The ground-state spin of spins 2 on a cuboctahedron

All 12 sites have spin s = 2. H = Σ J Sᵢ·Sⱼ over 24 bonds:
J = 1 on the path 1–2–…–12, 1–3, 1–6, 1–7, 2–8, 2–9, 3–5, 4–9, 4–10, 5–11, 6–11, 7–12, 8–12, 10–12
Without diagonalizing, which total spin from 0 to 24 has the least energy E(S)? M is the total Sᶻ.

Bounds are rounded outwards (lower ones down, upper ones up). Differences and the percentage come from the printed bounds.

Lieb–Mattis fails on the loop 1–2–3–1, with its 3 antiferromagnetic bonds. A best collinear state turns 2, 5, 7, 10 down and frustrates 1–3, 1–6, 3–4, 4–9, 6–11, 8–9, 8–12, 11–12, for an energy −96 + 2×32 = −32 and |M| = 8. Others tie with it at |M| = 0 and 4.

S(A) sums the spins on the sites A, and a ⊗ b → c gives the sizes of two spins and of their sum. In a coupled state Sᵢ acts as gᵢS(A) (projection theorem), with g = 1 at first. Joining A to B adds the energy K times the product S(A)·S(B), where K = Σ J gᵢgⱼ over the bonds between them:
  Align S(1,5,8,10) to 8: g = 1/4.
  Align S(2,4) to 4: g = 1/2.
  Align S(3,9) to 4: g = 1/2.
  Align S(6,12) to 4: g = 1/2.
  Align S(7,11) to 4: g = 1/2.
  S(2,4) with S(3,9), 4 ⊗ 4 → 4: product (20 − 20 − 20)/2 = −10, K = 4×1×(1/2)×(1/2) = 1, energy −10; g scales by 1/2 and 1/2.
  S(6,12) with S(7,11), 4 ⊗ 4 → 4: product (20 − 20 − 20)/2 = −10, K = 4×1×(1/2)×(1/2) = 1, energy −10; g scales by 1/2 and 1/2.
  S(2,3,4,9) with S(6,7,11,12), 4 ⊗ 4 → 8: product (72 − 20 − 20)/2 = 16, K = 0, energy 0; g scales by 1/2 and 1/2.
  S(1,5,8,10) with S(2,3,4,6,7,9,11,12), 8 ⊗ 8 → 0: product (0 − 72 − 72)/2 = −72, K = 16×1×(1/8)×(1/4) = 0.5, energy −36.
So min E ≤ −2×10 − 36 = −56, with S = 0. A matrix-product state certifies E(0) ≤ −59.145. Any sector with a lower bound above that is out.

Split H − 4M into solvable pieces and their symmetry images, whose minima add up to a lower bound. M′ is a piece's own M:
  0.5 S(1,2,3)² − 2M′ is least at spin 1: 0.5×2 − 2×1 = −1 [8 images]
The pieces' fields total 2×2 = 4 on every site. Subtract the squares' s(s+1) terms, 72. The sum is −8×1 − 72 = −80, so at M = S, E(S) ≥ −80 + 4S. That reaches −59.145 at S ≈ 5.21, and excludes S ≥ 6.

A moment bound minimizes ⟨H⟩ requiring only ⟨O†O⟩ ≥ 0 for spin polynomials O of a given degree (at degree 3, scalars and vectors on connected sites), and that S² acts as S(S+1) in the moments used. Optimality adds two facts about a sector's lowest state: ⟨[H, Sᵢ·Sⱼ×Sₖ]⟩ = 0, and ⟨[O, [H, O]]⟩ ≥ 0 for O = Σ c Sᵢ·Sⱼ. Certified bounds on E(S) (costs are for S = 0), with a dash where one wasn't run:
S | multiplets | degree 1 (4 moments, <0.1 s) ≥ | degree 2 (73, <0.1 s) ≥ | + optimality (73, 0.1 s) ≥ | + degree 3 (489, 1 s) ≥ | trial ≤
0 | 383,251 | −72.001 | −62.592 | −61.862 | −60.376 | −59.145
1 | 1,106,886 | −71.501 | −62.109 | −61.392 | −59.954 | −58.468
2 | 1,709,566 | −70.501 | −61.116 | −60.421 | −59.043 | –
3 | 2,134,286 | −69.001 | −59.584 | −58.950 | – | –
4 | 2,353,626 | −67.001 | −57.490 | – | – | –
5 | 2,371,666 | −64.501 | −54.844 | – | – | –
The spins not listed are already excluded.

Degree 1 removes none; degree 2 removes S = 4 and 5; optimality removes S = 3; degree 3 removes S = 2. E(0) is enclosed to 1.231 (2.1% of 59.145). The bounds don't decide between S = 0 and 1. The trial energy for S = 1 is 0.677 above that for 0, and E(1) is enclosed to 1.486.

Uncertified, symmetrized ⟨Sᵢ·Sⱼ⟩ at S = 0 in the last relaxation (trial state in brackets), for one bond of each symmetry class: −2.52 (−2.46) on 1–2.